Effective mass along ∇x from the ground state's density, in a base-centred orthorhombic lattice with space group Ccce

In the infinite continuum, H = −∇² + (∇²√ρ)/√ρ has ground state √ρ, where

ρ = 1 − 0.8 C₁ + 0.35 C₂
C₁ = cos x sin y sin z
C₂ = sin 2x sin 2y cos z

The coordinates are the phases of the reciprocal basis vectors, in which ∇² = ∂x² + 1.5∂y² + 2∂z². For small k along ∇x the lowest band is φ|k|². Bound φ = m/m*, which is also a mean-field condensate's superfluid fraction at this density.

Bounds are rounded outwards (lower ones down, upper ones up). Percentages come from the printed numbers.

For periodic u, the state √ρ exp(iκ(x + u)) has energy κ²J, where J = ⟨ρ|∇(x + u)|²⟩ is a mean over the cell. The best u is exact to order κ², so φ = min J. Subdividing the cell proves 0.19 ≤ ρ ≤ 1.81, so φ ≥ 0.19. By Cauchy–Schwarz, any conserved current also gives a lower bound. A uniform one gives φ ≥ 1/⟨1/ρ⟩ ≥ 0.87, and straight streamlines (Leggett) the mean of each line's harmonic mean, φ ≥ 0.89. At fixed x, ρ averages to 1, so no u(x) improves on φ ≤ 1.

Any u has a residual r = ∇·ρ∇(x + u), and correcting it would lower J by exactly ⟨r (−∇·ρ∇)⁻¹ r⟩. Replacing ρ there by its extremes puts the minimum between J − R/0.19 and J − R/1.81, where R = ⟨r (−∇²)⁻¹ r⟩. These 14 waves are needed, with −∇²f = tf:

wave | t | mean square
f₁ = sin x sin y sin z | 4.5 | 1/8
f₂ = cos 2x sin 2y cos z | 12 | 1/8
f₃ = sin 2x | 4 | 1/2
f₄ = sin 2x cos 2y | 10 | 1/4
f₅ = cos x cos y sin 2z | 10.5 | 1/8
f₆ = sin 2x cos 2z | 12 | 1/4
f₇ = sin 4x | 16 | 1/2
f₈ = sin 2x cos 2y cos 2z | 18 | 1/8
f₉ = cos 3x cos y sin 2z | 18.5 | 1/8
f₁₀ = cos x cos 3y sin 2z | 22.5 | 1/8
f₁₁ = sin 4x cos 2z | 24 | 1/4
f₁₂ = cos 3x cos 3y sin 2z | 30.5 | 1/8
f₁₃ = sin 4x cos 4y | 40 | 1/4
f₁₄ = sin 4x cos 4y cos 2z | 48 | 1/8

∇x·∇C₁ = −f₁ and ∇x·∇C₂ = 2 f₂. So u = 0 has r = 0.8 f₁ + 0.7 f₂ and R = 0.8²×(1/8)/4.5 + 0.7²×(1/8)/12 ≈ 0.022882, giving 0.879 ≤ φ ≤ 0.988, which gains nothing from below. Next vary u in f₁ and f₂.

−∇·(C₁∇f₁) = (1/4) f₃ − (5/8) f₄ − (3/4) f₆ + (9/8) f₈
−∇·(C₂∇f₁) = (3/16) f₅ − (11/16) f₉ − (15/16) f₁₀ + (23/16) f₁₂
−∇·(C₁∇f₂) = (9/8) f₅ + (13/8) f₉ − (15/8) f₁₀ − (19/8) f₁₂
−∇·(C₂∇f₂) = f₇ + (3/2) f₁₁ − (5/2) f₁₃ − 3 f₁₄

With coefficients c₁ and c₂, J = 1 − 0.2 c₁ − 0.175 c₂ + 0.5625 c₁² + 1.5 c₂². Near its minimum, u = 0.18 f₁ + 0.06 f₂ has J ≈ 0.97713 and
r = −0.01 f₁ − 0.02 f₂ + 0.036 f₃ − 0.09 f₄ + 0.0421875 f₅ − 0.108 f₆ − 0.021 f₇ + 0.162 f₈ + 0.1213125 f₉ − 0.0309375 f₁₀ − 0.0315 f₁₁ − 0.2045625 f₁₂ + 0.0525 f₁₃ + 0.063 f₁₄.
Then R ≈ 0.00115 (its largest parts being 21% from f₆, 18% from f₄ and 16% from f₈), so 0.9710 ≤ φ ≤ 0.9765. The best u has the symmetry of ∇x·∇ρ, and all such waves up to a cutoff give:

symmetrized waves in u | J ≤ | φ ≥ | φ ≤ | width/(1 − φ) | time
7 with t ≤ 12 | 0.9765 | 0.9735 | 0.9762 | 11% | 9 ms
18 with t ≤ 24 | 0.9761 | 0.9747 | 0.9760 | 5.4% | 23 ms
42 with t ≤ 42 | 0.97581 | 0.97567 | 0.97580 | 0.54% | 2 ms
95 with t ≤ 72 | 0.975779 | 0.975764 | 0.975777 | 0.054% | 2 ms
211 with t ≤ 124.5 | 0.97577490 | 0.97577426 | 0.97577483 | 0.0024% | 12 ms

So 1.02482659 ≤ m*/m ≤ 1.02482720. Second order in ρ − 1 gives 1 − 0.022882, which is provably too high, by about 5.5% of 1 − φ. Along ∇y, φ lies in [0.9633, 0.9634], so that direction is heavier. Along ∇z, φ lies in [0.9586, 0.9587], so that direction is heavier.

Changing the modulation gives:

ρ | second order | certified φ
1 − 0.4 C₁ + 0.175 C₂ | 0.9943 | [0.9942, 0.9943]
1 + 0.35 C₂ | 0.9949 | [0.9948, 0.9949]
1 − 0.8 C₁ | 0.9822 | [0.9812, 0.9813]